Casimir inequalities for the spin-½ Heisenberg three-leg ladder

Each cell n ∈ ℤ has spins aₙ, bₙ and cₙ of length ½ (ħ = 1), and

H = Σₙ [aₙ·aₙ₊₁ + bₙ·bₙ₊₁ + cₙ·cₙ₊₁ + aₙ·bₙ + bₙ·cₙ].

Bound the ground-state energy per cell, e, in exact rationals by adding angular momenta.

Bounds and percentage ranges are rounded outwards (lower ends down, upper ends up), but a fraction's decimal after ≈ is rounded to the nearest. The gap and percentages come from the printed bounds.

Averaged over n, let x = ⟨aₙ·aₙ₊₁ + cₙ·cₙ₊₁⟩/2, y = ⟨bₙ·bₙ₊₁⟩ and z = ⟨aₙ·bₙ + bₙ·cₙ⟩/2, so that e = 2x + y + 2z. A block here is two groups of spins, with one coupling inside each and one between them. The pairs in a group of total length A add up to [A(A + 1) − Σs(s + 1)]/2, and groups of lengths A ≥ B have a scalar product in [−B(A + 1), AB]. A block's lowest level, averaged over its images under the lattice's symmetries, is a linear inequality on the means, and a linear program combines these.

Single bonds give x ≥ −3/4, y ≥ −3/4 and z ≥ −3/4, so e ≥ −3/2 − 3/4 − 3/2 = −15/4 = −3.75.

Blocks of three spins:
- a₂·(a₁ + a₃) ≥ −½×(1 + 1), so x ≥ −1/2 (the last optimum had −3/4).
- b₂·(b₁ + b₃) ≥ −½×(1 + 1), so y ≥ −1/2 (was −3/4).
- b₁·(a₁ + c₁) ≥ −½×(1 + 1), so z ≥ −1/2 (was −3/4).
Then e = 2x + y + 2z ≥ −1 − 1/2 − 1 = −5/2 = −2.5. An optimal point is x = −1/2, y = −1/2, z = −1/2.

Blocks of four spins:
- a₂·(a₁ + b₂ + a₃) ≥ −½×(3/2 + 1), so 2x + z ≥ −5/4 (was −3/2).
- b₁·(a₁ + c₁ + b₂) ≥ −½×(3/2 + 1), so y + 2z ≥ −5/4 (was −3/2).
- b₂·(b₁ + a₂ + b₃) ≥ −½×(3/2 + 1), so 2y + z ≥ −5/4 (was −3/2).
Then e = (2x + z) + (1/3)(y + 2z) + (1/3)(2y + z) ≥ −5/4 − 5/12 − 5/12 = −25/12 ≈ −2.0833. An optimal point is x = −5/12, y = −5/12, z = −5/12.

Blocks of five spins:
- b₂·(b₁ + a₂ + c₂ + b₃) ≥ −½×(2 + 1), so y + z ≥ −3/4 (was −5/6).
Then e = (2x + z) + (y + z) ≥ −5/4 − 3/4 = −2. An optimal point is x = −1/2, y = −1/2, z = −1/4. Such blocks of six gain nothing in x, y and z alone.

All two-group blocks of up to six among seven consecutive spins (ordered a₁, b₁, c₁, a₂, …), with 10 unknowns, stay at −2.

From above, take products of blocks in which two groups at full length are coupled to their least total spin. The projection theorem gives the moments, and a bond between blocks has their product. Periods of 1, 2 and 3 cells were searched.
- Single spins, repeated every two cells: point a₁, c₁, b₂ up and b₁, a₂, c₂ down. Then x = −1/4, y = −1/4 and z = −1/4, so e ≤ −5/4 = −1.25.
- Pairs: nothing lower was found.
- Up to five spins, repeated every two cells: couple a₁ with a₂ to a singlet, so that ⟨a₁·a₂⟩ = −3/4; couple b₁ + c₂ (spin 1) with c₁ + b₂ (spin 1) to a singlet, so that, for example, ⟨b₁·c₁⟩ = −1/2. Then x = (−3/4 + 2×0 − 1/2)/4 = −5/16, y = (−1/2 + 0)/2 = −1/4 and z = (2×0 − 2×1/2)/4 = −1/4, so e ≤ −11/8 = −1.375.

Numerically, weighted clusters of 13 spins certify e ≥ −1.868 (1 s for the best cluster tried), and a matrix-product state of bond dimension 32 certifies e ≤ −1.800 (2 s). The gap between the rational bounds −2 and −11/8 is 0.625, about 35% of |e| ≈ 1.800. By the numerical bounds, the rational lower bound's own error is 21 to 32% of that gap.

The matrix-product state has x = −0.375, y = −0.317 and z = −0.367 (uncertified). Its excess over −2, which includes its own error, is the sum of each inequality's slack times its multiplier:

inequality | slack | multiplier | product
2x + z ≥ −5/4 | 0.133 | 1 | 0.133
y + z ≥ −3/4 | 0.066 | 1 | 0.066

These products, from the rounded means, add up to 0.199.

With coupling J on the z bonds, e = 2x + y + 2Jz. The inequalities above give:

J | optimal x, y, z | e ≥
0 to 1 | −1/2, −1/2, −1/4 | −3/2 − (1/2)J
1 to 4 | −3/8, −1/4, −1/2 | −1 − J